N-representability conditions along a potential curve: starting from the π electrons of the radical [CH2]C(=N)C=C with its C2–N bond stretched to 1.50 Å

We compare three geometries.
A. The radical C₄H₆N (SMILES [CH2]C(=N)C=C, with its heavy atoms numbered from the left), with its C2–N bond stretched from 1.31 to 1.50 Å. Bond lengths in Å: C1–C2 1.40; C4–C5 1.32.
B. The radical C₄H₆N, with its C2–N bond stretched from 1.31 to 2.05 Å. Bond lengths in Å: C1–C2 1.40; C4–C5 1.32.
C. The radical C₄H₆N, with its C2–N bond stretched from 1.31 to 2.95 Å. Bond lengths in Å: C1–C2 1.40; C4–C5 1.33.

We keep 5 electrons in 5 atom-centred combinations of ROHF/6-31G orbitals of the doublet, and freeze the other 32. They are 1 = p(C1), 2 = p(C2), 3 = p(N), 4 = p(C4), 5 = p(C5).

H = Σ h_pq E_pq + ½ Σ (pq|rs)(E_pq E_rs − δ_qr E_ps), where E_pq = a_p†a_q + b_p†b_q, and a and b annihilate up and down electrons. Our bounds are for this finite model, defined by these rounded integrals, with h_pq = h_qp, (pq|rs) = (qp|rs) = (rs|pq) and all others zero. Repulsion integrals under 2 were replaced by their mean field. All energies are in millihartree. H leaves out the nuclear repulsion and the frozen electrons' energy, which change with the geometry, so only the gaps can be compared between geometries. Each integral is given at A/B/C.
h11 = −1225/−1201/−1175, h22 = −1505/−1438/−1378, h33 = −1367/−1230/−1074, h44 = −1383/−1365/−1341, h55 = −1181/−1168/−1147, h12 = −122/−122/−123, h13 = 9/5/2, h14 = 3/3/3, h15 = 2/2/2, h23 = −99/−32/−6, h24 = −112/−114/−114, h25 = 7/6/6, h34 = 9/5/2, h35 = −7/−4/−1, h45 = −141/−141/−140
(11|11) = 593/598/599, (11|22) = 323/321/321, (11|33) = 195/166/132, (11|44) = 202/202/202, (11|55) = 139/139/138, (22|22) = 638/631/631, (22|33) = 312/243/175, (22|44) = 312/311/311, (22|55) = 202/202/202, (33|33) = 692/689/693, (33|44) = 196/168/133, (33|55) = 175/159/134, (44|44) = 628/629/630, (44|55) = 332/332/332, (55|55) = 607/608/608
(12|12) = 5/5/5, (23|23) = 3/0/0, (24|24) = 3/3/3, (45|45) = 6/6/6
(11|12) = −11/−12/−12, (11|13) = 4/0/0, (11|14) = 2/2/2, (11|15) = 5/5/5, (11|23) = −4/−3/0, (11|24) = −2/−2/−2, (11|45) = −2/−2/−2, (22|12) = −14/−13/−13, (22|23) = −8/−7/−2, (22|24) = −6/−6/−6, (22|25) = 2/2/2, (22|45) = −4/−4/−4, (33|12) = −5/−2/0, (33|13) = 4/0/0, (33|23) = −6/−4/−2, (33|24) = −2/0/0, (33|34) = 2/0/0, (44|12) = −3/−4/−3, (44|23) = −3/−2/0, (44|24) = −6/−6/−6, (44|45) = −13/−13/−13, (55|12) = −2/−2/−2, (55|15) = 5/5/5, (55|24) = −3/−3/−3, (55|25) = 2/2/2, (55|35) = −2/0/0, (55|45) = −12/−12/−12

We want one set of conditions that bounds the energy E of the lowest doublet well at all three geometries. Which are needed where? The variational 2-RDM (two-electron reduced density matrix) lower bound, or bootstrap, is a semidefinite program. Its unknowns are the one- and two-body moments (expectation values), and it minimizes ⟨H⟩ under conditions that the true state meets. The moments that it finds, the minimizer, need not be those of any state. They can be taken real, and averaged over spin rotations. For an open shell, averaging over rotations makes the program smaller but the bound weaker. We start with the sum rules ⟨N⟩ = 5, ⟨E_pq N⟩ = 5⟨E_pq⟩ and ⟨S²⟩ = ¾, and with ⟨O†O⟩ ≥ 0 for every O that removes two electrons (the P condition), adds two (Q) or moves one (G). At each step we try further conditions, going on to larger ones, up to a limit, if none gains much. We shortlist them by their results, and from that list keep the cheapest that lowers the largest gap at least nine tenths as much as the best.

For orbital 1, say, α1 = a1†a1, β1 = b1†b1, α1′ = 1 − α1, n1 = E11, q1 = n1 − 1, and S1 is its spin. Numbers are computed in floating point unless they are called proved. Proved bounds are rounded outwards. Unproved energies and gains can be off by 1 in their last digit, as we round them so that they add up. Working uses the printed numbers, an expectation value given without working uses the unrounded moments, and a 0 may be a small number rounded.

The upper bounds come from trial states. Their main configurations are given as the number of electrons in each orbital, with their weights rounded down.
At A, the lowest doublet eigenvector is at −4723.312, with 11111 44.2%, 11120 9.5%, 11102 8.7%, 20111 7.6%, 02111 7.1%, 10211 3.0%.
At B, the lowest doublet eigenvector is at −4573.231, with 11111 46.9%, 11120 10.3%, 20111 9.3%, 11102 9.0%, 02111 7.9%, 20120 2.5%.
At C, the lowest doublet eigenvector is at −4440.191, with 11111 47.5%, 11120 10.5%, 20111 9.4%, 11102 8.9%, 02111 7.8%, 20120 2.6%.

Step 1. P, Q and G leave gaps of 5.903, 2.379 and 1.689.

We look at A. We show a few of the moments, rounded, in units of 10⁻⁴. We mostly pick ones that differ a lot from the trial state's, or that a test below depends on.
moment | meaning | trial state | minimizer
q2q4 | excess electrons in p(C2) times excess electrons in p(C4) | −513 | −625
S2·S3 | spin correlation of p(C2) and p(N) | −1744 | −2130
S2·S4 | spin correlation of p(C2) and p(C4) | −634 | −874
S3·S4 | spin correlation of p(N) and p(C4) | 211 | 407
S3·S5 | spin correlation of p(N) and p(C5) | −345 | −196
E32 | an electron from p(C2) to p(N) | 3821 | 4074
E42 | an electron from p(C2) to p(C4) | 2901 | 3036
Against the trial state, the minimizer changes the terms of H that move no electrons by −6.95. Among the others, it saves most on moving an electron from p(C2) to p(N) (−5.81), then an electron from p(C2) to p(C4) (−3.37).

To find the numbered tests, we scan thousands of simple inequalities at the minimizer, and pick a few that it breaks, favouring short ones with a large estimated gain.

(1) X = α2 + α4 + α5 − 1 takes integer values, so X(X − 1) ≥ 0.
⟨½X(X − 1)⟩ = ⟨1 − α2 − α4 − α5 + α2α4 + α2α5 + α4α5⟩ = 10000 − 4905 − 5043 − 4901 + 2027 + 2587 + 205 = −30, which is impossible. The trial state gives 6.6. Mixing in 30/36.6 ≈ 82% of the trial state would repair it, so alone it can close at most that much of the gap.

Erdahl's T2 condition is ⟨O†O + OO†⟩ ≥ 0 for any sum O of products of a creator followed by two annihilators. The three-body terms cancel.
(2) This tests the amplitude for moving an electron from p(C2) to p(C5) with the T2 operators u = a3†a4a5, v = a3†a2a4 and w = b3†b4a5, writing (u,v) for ⟨u†v + vu†⟩.
(u,u) = ⟨α3′α4α5 + α3α4′α5′⟩ = ⟨α3 − α3α4 − α3α5 + α4α5⟩ = 5134 − 2740 − 2414 + 205 = 185
(v,v) = ⟨α2α3′α4 + α2′α3α4′⟩ = ⟨α3 − α2α3 + α2α4 − α3α4⟩ = 5134 − 1632 + 2027 − 2740 = 2789
(w,w) = ⟨β3′β4α5 + β3β4′α5′⟩ = ⟨β3 − β3β4 − β3α5 + β4α5⟩ = 5134 − 2740 − 2545 + 3423 = 3272
(u,v) = ⟨a5†a2α3 − a5†a2α4⟩ = 202 − (−572) = 774
(u,w) = ⟨a3†b4†b3a4⟩ = −271
(v,w) = 0
For O = 15u − 4v + w, (O,O) = 225(185) + 16(2789) + 3272 − 120(774) + 30(−271) − 8(0) = −11489, which is impossible. The trial state gives 13505. So alone it can close at most 11489/24994 ≈ 46% of the gap.

We look at B.
moment | meaning | trial state | minimizer
S2·S3 | spin correlation of p(C2) and p(N) | −211 | −621
S3·S4 | spin correlation of p(N) and p(C4) | 36 | 274
E32 | an electron from p(C2) to p(N) | 934 | 1104
E42 | an electron from p(C2) to p(C4) | 3122 | 3232
E31E43 | electrons from p(C1) to p(N) and from p(N) to p(C4) | 45 | 403
Against the trial state, the minimizer changes the terms of H that move no electrons by −2.86. Among the others, it saves most on moving an electron from p(C2) to p(C4) (−2.74), then an electron from p(C2) to p(N) (−1.49).

(3) This tests the amplitude for moving an electron from p(C1) to p(C4) with the T2 operators u = a3†a4a5, v = a3†a1a5 and w = b3†b4a5.
(u,u) = ⟨α3′α4α5 + α3α4′α5′⟩ = ⟨α3 − α3α4 − α3α5 + α4α5⟩ = 148
(v,v) = ⟨α1α3′α5 + α1′α3α5′⟩ = ⟨α3 − α1α3 + α1α5 − α3α5⟩ = 1960
(w,w) = ⟨β3′β4α5 + β3β4′α5′⟩ = ⟨β3 − β3β4 − β3α5 + β4α5⟩ = 3349
(u,v) = ⟨−a4†a1α3 + a4†a1α5⟩ = 712
(u,w) = ⟨a3†b4†b3a4⟩ = −183
(v,w) = ⟨a3†b4†b3a1⟩ = 117
For O = 14u − 5v + w, (O,O) = 196(148) + 25(1960) + 3349 − 140(712) + 28(−183) − 10(117) = −24617, which is impossible. The trial state gives 14852.

We look at C.
moment | meaning | trial state | minimizer
S2·S3 | spin correlation of p(C2) and p(N) | −6 | −343
S2·S4 | spin correlation of p(C2) and p(C4) | −778 | −932
S3·S5 | spin correlation of p(N) and p(C5) | −2 | 184
E42 | an electron from p(C2) to p(C4) | 3163 | 3264
E21E42 | electrons from p(C1) to p(C2) and from p(C2) to p(C4) | 2655 | 2921
Against the trial state, the minimizer changes the terms of H that move no electrons by −2.24. Among the others, it saves most on moving an electron from p(C2) to p(C4) (−2.53).

(4) This tests the amplitude for moving an electron from p(C1) to p(C4) with the T2 operators u = b1†a1a2, v = b1†a2a4 and w = b4†a2a4.
(u,u) = ⟨α1β1′α2 + α1′β1α2′⟩ = ⟨β1 − α1β1 + α1α2 − β1α2⟩ = 392
(v,v) = ⟨β1′α2α4 + β1α2′α4′⟩ = ⟨β1 − β1α2 − β1α4 + α2α4⟩ = 1174
(w,w) = ⟨α2α4β4′ + α2′α4′β4⟩ = ⟨β4 + α2α4 − α2β4 − α4β4⟩ = 2782
(u,v) = ⟨a4†a1β1 − a4†a1α2⟩ = 689
(u,w) = ⟨a1†b4†b1a4⟩ = −361
(v,w) = ⟨b4†b1 − b4†b1α2 − b4†b1α4⟩ = −248
For O = 11u − 6v + w, (O,O) = 121(392) + 36(1174) + 2782 − 132(689) + 22(−361) − 12(−248) = −3436, which is impossible. The trial state gives 1404. So alone it can close at most 3436/4840 ≈ 71% of the gap.

T1 is like T2, but for products of three annihilators. T2′ extends T2 by letting each of its two squares add its own single annihilators, on any of the same orbitals, to O. Braces limit O to some orbitals. Three sets in braces give the orbitals for each of O's three factors. Doublet or quartet limits O to that spin. We can ask that a few orbitals have a positive reduced density matrix, with only the electron numbers and spins that the other orbitals can complete. Its higher moments are new unknowns, shared with any other condition on those orbitals.
A condition's cost is its number of Lagrange multipliers: one for an equation or inequality, and r(r + 1)/2 for each spin block with r rows, which makes 1000 for P, Q and G. Its gain is the rise in the bound when we add it and solve again.
To search for good orbitals for a type of condition, we estimate the gains of many choices at one geometry, solve with up to three of the most promising, and list the best at that geometry. Other candidates may just take the orbitals of a numbered test. In all we solve with 20 conditions, and list 12.
condition | cost | gain at A | gain at B | gain at C | largest gap
(1) alone | 1 | 0.215 | 0.065 | 0.029 | 5.688
(2) alone | 1 | 0.170 | 0.044 | 0.000 | 5.733
(4) alone | 1 | 0.000 | 0.000 | 0.293 | 5.903
(3) with any coefficients | 6 | 0.017 | 0.183 | 0.005 | 5.886
(4) with any coefficients | 6 | 0.000 | 0.000 | 0.305 | 5.903
density matrix of {1,3} | 15 | 0.098 | 0.010 | 0.000 | 5.805
T1 on {1,4,5} | 37 | 0.809 | 0.291 | 0.200 | 5.094
T2 on {1,2} | 39 | 0.000 | 0.000 | 0.000 | 5.903
quartet T1 | 55 | 1.472 | 0.386 | 0.060 | 4.431
(2) for every choice of orbitals | 120 | 0.170 | 0.044 | 0.000 | 5.733
(3) for every choice of orbitals | 120 | 0.010 | 0.175 | 0.004 | 5.893
T2′ on {1,3}†{5}{1,4} | 146 | 0.957 | 0.263 | 0.008 | 4.946
We keep quartet T1, and the gaps become 4.431, 1.993 and 1.629.

Step 2. The largest gap is at A.
moment | meaning | trial state | minimizer
S1·S4 | spin correlation of p(C1) and p(C4) | 392 | 523
S1·S5 | spin correlation of p(C1) and p(C5) | −827 | −1060
S2·S4 | spin correlation of p(C2) and p(C4) | −634 | −847
E32 | an electron from p(C2) to p(N) | 3821 | 3950
E42 | an electron from p(C2) to p(C4) | 2901 | 3044

We solve with 20 conditions, and list 7.
condition | cost | gain at A | gain at B | gain at C | largest gap
T1 on {1,4,5} | 37 | 0.172 | 0.298 | 0.380 | 4.259
T2 on {1,2} | 39 | 0.000 | 0.000 | 0.000 | 4.431
T2′ on {1,2} | 81 | 0.000 | 0.000 | 0.000 | 4.431
density matrix of {2,4,5} | 103 | 0.720 | 0.992 | 1.272 | 3.711
T2′ on {1,4}†{4}{2,5} | 146 | 0.053 | 0.137 | 0.203 | 4.378
T1 on {1,2,3,4} | 220 | 1.544 | 0.626 | 0.533 | 2.887
T2′ on {2,3,4}†{1,2}{1,3} | 480 | 0.667 | 0.019 | 0.003 | 3.764
We keep T1 on {1,2,3,4}, and the gaps become 2.887, 1.367 and 1.096.

Step 3. The largest gap is at A.
moment | meaning | trial state | minimizer
S2·S4 | spin correlation of p(C2) and p(C4) | −634 | −871
S2·S5 | spin correlation of p(C2) and p(C5) | 374 | 551
E42 | an electron from p(C2) to p(C4) | 2901 | 3062
E52n5 | an electron from p(C2) to p(C5), times electrons in p(C5) | 105 | 149
E42E54 | electrons from p(C2) to p(C4) and from p(C4) to p(C5) | 2404 | 2611

(5) This tests the amplitude for moving an electron from p(C2) to p(C5) with the T2 operators u = b5†a4a5, v = b5†a2a4 and w = b2†a2a4.
(u,u) = ⟨α4α5β5′ + α4′α5′β5⟩ = ⟨β5 + α4α5 − α4β5 − α5β5⟩ = 354
(v,v) = ⟨α2α4β5′ + α2′α4′β5⟩ = ⟨β5 + α2α4 − α2β5 − α4β5⟩ = 1292
(w,w) = ⟨α2β2′α4 + α2′β2α4′⟩ = ⟨β2 − α2β2 + α2α4 − β2α4⟩ = 2787
(u,v) = ⟨−a5†a2α4 + a5†a2β5⟩ = 672
(u,w) = ⟨a2†b5†b2a5⟩ = −368
(v,w) = ⟨b5†b2 − b5†b2α2 − b5†b2α4⟩ = −240
For O = 12u − 6v + w, (O,O) = 144(354) + 36(1292) + 2787 − 144(672) + 24(−368) − 12(−240) = −2445, which is impossible. The trial state gives 3512. So alone it can close at most 2445/5957 ≈ 41% of the gap.

We solve with 17 conditions, and list 7.
condition | cost | gain at A | gain at B | gain at C | largest gap
(5) alone | 1 | 0.066 | 0.140 | 0.235 | 2.821
T2′ on {1,2} | 81 | 0.000 | 0.000 | 0.000 | 2.887
T1 on {1,2,4,5} | 220 | 0.562 | 0.739 | 1.005 | 2.325
T2 on {2,4,5} | 423 | 0.118 | 0.241 | 0.363 | 2.769
T2′ on {2,4,5} | 606 | 0.283 | 0.478 | 0.703 | 2.604
all of T1 | 875 | 1.882 | 1.121 | 1.065 | 1.005
T2′ on {1,2,3,4,5}†{1,5}{4,5} | 1155 | 0.715 | 0.603 | 0.671 | 2.172
We keep all of T1, and the gaps become 1.005, 0.246 and 0.031.

Step 4. The largest gap is at A.
moment | meaning | trial state | minimizer
S2·S3 | spin correlation of p(C2) and p(N) | −1744 | −1861
S2·S4 | spin correlation of p(C2) and p(C4) | −634 | −761
S2·S5 | spin correlation of p(C2) and p(C5) | 374 | 462
E32 | an electron from p(C2) to p(N) | 3821 | 3877
E42 | an electron from p(C2) to p(C4) | 2901 | 2960

We solve with 5 conditions, and list 2.
condition | cost | gain at A | gain at B | gain at C | largest gap
T2′ on {1,2,3} | 606 | 0.000 | 0.000 | 0.000 | 1.005
density matrix of {1,2,3,4} | 750 | 0.802 | 0.194 | 0.024 | 0.203
We keep the density matrix of {1,2,3,4}, and the gaps become 0.203, 0.052 and 0.007.

The non-parallelity error, the largest gap less the smallest, has gone from 4.214 to 0.196. For comparison, P, Q and G would leave 1.005, 0.246 and 0.031 with all of T1 at a cost of 875, or 0.100, 0.018 and 0.001 with all of T2′ at a cost of 10455.

For the member of the multiplet with Sz = S, which S₊ annihilates, instead of the average over rotations, P, Q and G alone would cost 2795 and leave an energy gap of 2.186 at A, 1.687 at B and 1.621 at C.

For the conditions that we kept, the Lagrange multipliers write H as a constant plus terms with nonnegative expectation values (a sum-of-squares certificate, too long to print). Rounding them and the trial states, checking in exact arithmetic and rounding the result outwards proves −4723.516 ≤ E(A) ≤ −4723.312, −4573.283 ≤ E(B) ≤ −4573.230 and −4440.199 ≤ E(C) ≤ −4440.190.
Evaluating the certificate in the trial state shows where the remaining gap at A is, rounded so as to add up: 0.004 in P, 0.008 in Q, 0.080 in G, 0.010 in quartet T1, 0.091 in all of T1 and 0.010 in the density matrix of {1,2,3,4}. The other condition has under 0.001.